Eight impenetrable particles of unequal masses

Point particles of masses 1, 1, 3, 1, 3, 3, 3 and 4 keep that order in a hard box of length 1. H = −Σ(1/mᵢ)∂ᵢ², and ψ vanishes at every contact, so this is a billiard in an 8-simplex. Bound its ground energy E, in units of π².

Bounds are rounded outwards (lower ones down, upper ones up). Percentages come from the printed bounds.

Equal masses m are free fermions with E = 204/m, and adding mass lowers E, so 51 ≤ E ≤ 204.

Let s₀, …, s₈ be the gaps. Their product φ is positive, and its local energy Hφ/φ, whose minimum is a lower bound (Barta), is 2/(s₀s₁) + 2/(s₁s₂) + 2/(3s₂s₃) + 2/(s₃s₄) + 2/(3s₄s₅) + 2/(3s₅s₆) + 2/(3s₆s₇) + 1/(2s₇s₈). Apply AM–GM with the weights (8, 7, 3, 8, 3, 5, 4, 5)/43. The resulting monomial is least at s = (8, 15, 10, 11, 11, 8, 9, 9, 5)/86, so π²E ≥ 8×43³/(5⁵·7⁷·8³²·9²⁴·10¹⁰·11²²·12⁴·15²⁰·20⁵)^(1/43), or E ≥ 66.31.

Dropping the kinetic energy of every (k + 1)-th particle turns it into a wall that may stand anywhere. A block between walls costs e/length², and by Hölder the blocks together cost at least (Σ∛e)³. Unequal blocks are triangles and tetrahedra, certified by finite elements. Their e and all cube roots are rounded down.

k | frozen particles | blocks' masses and e | cost
1 | 1, 3, 5, 7 | (1) 1; (1) 1; (3) 1/3; (4) 1/4 | (1 + 1 + 0.693 + 0.629)³ ≥ 36.66
1 | 2, 4, 6, 8 | (1) 1; (3) 1/3; (3) 1/3; (3) 1/3 | (1 + 0.693 + 0.693 + 0.693)³ ≥ 29.18
2 | 1, 4, 7 | (1, 3) 3.111; (3, 3) 5/3; (4) 1/4 | (1.459 + 1.185 + 0.629)³ ≥ 35.06
2 | 2, 5, 8 | (1) 1; (3, 1) 3.111; (3, 3) 5/3 | (1 + 1.459 + 1.185)³ ≥ 48.38
2 | 3, 6 | (1, 1) 5; (1, 3) 3.111; (3, 4) 1.450 | (1.709 + 1.459 + 1.131)³ ≥ 79.45
3 | 1, 5 | (1, 3, 1) 10.83; (3, 3, 4) 4.237 | (2.212 + 1.618)³ ≥ 56.18
3 | 2, 6 | (1) 1; (3, 1, 3) 7.028; (3, 4) 1.450 | (1 + 1.915 + 1.131)³ ≥ 66.23
3 | 3, 7 | (1, 1) 5; (1, 3, 3) 7.330; (4) 1/4 | (1.709 + 1.942 + 0.629)³ ≥ 78.40
3 | 4, 8 | (1, 1, 3) 10.12; (3, 3, 3) 14/3 | (2.163 + 1.671)³ ≥ 56.35

Each particle moves in k of its k + 1 rows, so E ≥ 36.66 + 29.18 ≥ 65.84, E ≥ (35.06 + 48.38 + 79.45)/2 ≥ 81.44 and E ≥ (56.18 + 66.23 + 78.40 + 56.35)/3 ≥ 85.72. From above, try Πsᵃ, with a power a for each gap.

gap | adjacent Σ1/m | a | Σ(1/m)/(2a − 1) | mean s
s₀ | 1 | 3/2 | 1/2 | 4/34 = 0.118
s₁ | 1 + 1 = 2 | 7/4 | 4/5 | 4.5/34 = 0.132
s₂ | 1 + 1/3 = 4/3 | 3/2 | 2/3 | 4/34 = 0.118
s₃ | 1/3 + 1 = 4/3 | 3/2 | 2/3 | 4/34 = 0.118
s₄ | 1 + 1/3 = 4/3 | 3/2 | 2/3 | 4/34 = 0.118
s₅ | 1/3 + 1/3 = 2/3 | 5/4 | 4/9 | 3.5/34 = 0.103
s₆ | 1/3 + 1/3 = 2/3 | 5/4 | 4/9 | 3.5/34 = 0.103
s₇ | 1/3 + 1/4 = 7/12 | 5/4 | 7/18 | 3.5/34 = 0.103
s₈ | 1/4 | 1 | 1/4 | 3/34 = 0.088

With Σ(2a + 1) = 34 and the fourth column's sum, Dirichlet's integral gives π²E ≤ 33×32×(869/180)/4. A polynomial factor improves on it:

degree | terms | E ≤ | excess over 85.72 | time
0 | 1 | 129.2 | 51% | 7 ms
1 | 9 | 126.1 | 47% | 8 ms
2 | 45 | 117.4 | 37% | 10 ms
3 | 165 | 114.2 | 33% | 50 ms

So 85.72 ≤ E ≤ 114.2, where the lower bound is that of k = 3. The last trial state has the mean gaps (0.114, 0.143, 0.126, 0.125, 0.124, 0.099, 0.099, 0.095, 0.075).